A correlation in the Ashkin–Teller model on the kagome lattice

The infinite kagome lattice has sites A, B and C in each cell (x,y). The bonds are A–B, A–B(−1,0), A–C, A–C(0,−1), B–C, B–C(1,−1) and their translates, where a bare letter means cell 0. Each site has an arrow at 0, 1, 2 or 3 right angles. δᵢⱼ is 1 for parallel arrows, oᵢⱼ is 1 for opposite ones, and both are otherwise 0. The Boltzmann weight has a factor (1/4)^δᵢⱼ · (4/3)^oᵢⱼ for each bond. Bound ⟨δᵢⱼ⟩ on sites A and C(0,−1), averaged over the lattice's symmetries, in any periodic Gibbs state.

Bounds are rounded outwards (lower ones down, upper ones up), and the gaps between them come from the printed numbers.

Averaging over lattice symmetries and rotations and reflections of all the spins together keeps a state Gibbs. In a Gibbs state any finite set of free sites has Boltzmann probabilities given its boundary (the Dobrushin–Lanford–Ruelle equations), but the boundary's distribution is unknown. So any quantity's average lies between its least and greatest conditional mean, and terms that average to zero by symmetry may be added to it first. The tables give these conditional means, with one boundary state for each distinct row of means, and in each ⟨X⟩ is the wanted average.

Let site 0 = A be free, with the boundary 1 = B, 2 = B(−1,0), 3 = C, 4 = C(0,−1). Take X = (δ₀₁ + δ₀₂ + δ₀₃ + δ₀₄)/4, Y = (δ₁₃ + δ₂₄)/2, V = (o₀₁ + o₀₂ + o₀₃ + o₀₄)/4 and W = (o₁₃ + o₂₄)/2. By symmetry ⟨X⟩ = ⟨Y⟩ and ⟨V⟩ = ⟨W⟩.
boundary | odds 0:1:2:3 | X | Y | V | W | X − (1/67)(X − Y) + (1/41)(V − W) | X − (1/6)(X − Y)
0000 | 81:20736:65536:20736 | 0.0008 | 1 | 0.6120 | 0 | 0.031 | 0.167
0001 | 27:432:4096:2304 | 27/1444 | 1/2 | 192/361 | 0 | 0.039 | 0.099
0002 | 9:432:256:432 | 0.0627 | 1/2 | 0.1721 | 1/2 | 0.061 | 0.136
0011 | 9:9:256:256 | 9/530 | 0 | 128/265 | 0 | 0.029 | 0.014
0012 | 3:9:16:48 | 31/304 | 0 | 83/304 | 1/2 | 0.095 | 0.085
0013 | 9:48:256:48 | 3/38 | 0 | 8/19 | 0 | 0.088 | 0.066
0022 | 1:9:1:9 | 1/20 | 0 | 1/20 | 1 | 0.02608 | 0.042
0101 | 9:9:256:256 | 9/530 | 1 | 128/265 | 0 | 0.043 | 0.181
0102 | 3:9:16:48 | 31/304 | 1/2 | 83/304 | 0 | 0.115 | 0.168
0103 | 9:48:256:48 | 3/38 | 1/2 | 8/19 | 1/2 | 0.083 | 0.149
0123 | 1:1:1:1 | 1/4 | 0 | 1/4 | 1 | 0.228 | 5/24
0132 | 1:1:1:1 | 1/4 | 0 | 1/4 | 0 | 0.252 | 5/24
0202 | 1:9:1:9 | 1/20 | 1 | 1/20 | 0 | 0.065 | 5/24
X − (1/67)(X − Y) + (1/41)(V − W) is least at 0022, so ⟨X⟩ ≥ 0.0260. X − (1/6)(X − Y) is greatest at 0123, 0132 and 0202, so ⟨X⟩ ≤ 5/24.

Using every such identity gives a linear program for the boundary states' probabilities. Each row below adds one set of free sites, which replaces any that it contains. Gaps are relative to |⟨δᵢⱼ⟩ − 1/4|, the distance from random states, which is 0.163 at the last row's midpoint.
region added | unknowns | ⟨δᵢⱼ⟩ ≥ | ⟨δᵢⱼ⟩ ≤ | gap | time
each single site | 18 | 0.027 | 0.205 | 109% | <0.01 s
B(−1,0), A | 76 | 0.067 | 0.135 | 42% | 0.02 s
C(0,−1), B(−1,0), A | 113 | 0.078 | 0.135 | 35% | 0.06 s
A, B, A(1,0) | 401 | 0.078 | 0.105 | 17% | 0.4 s
B(0,−1), C(0,−1), A(1,−1), A | 1,473 | 0.081 | 0.094 | 8.0% | 51 s

In row 2, the range is [0.033, 0.152] from one region and its own symmetries alone, the same with identities between single sites and [0.066, 0.135] with those between pairs. With the weight (1/4)^(δᵢⱼ) changed to w^(δᵢⱼ), row 2 gives [0.023, 0.114] at w = 1/10, [0.042, 0.124] at w = 1/6, [0.110, 0.155] at w = 2/5 and [0.154, 0.183] at w = 3/5.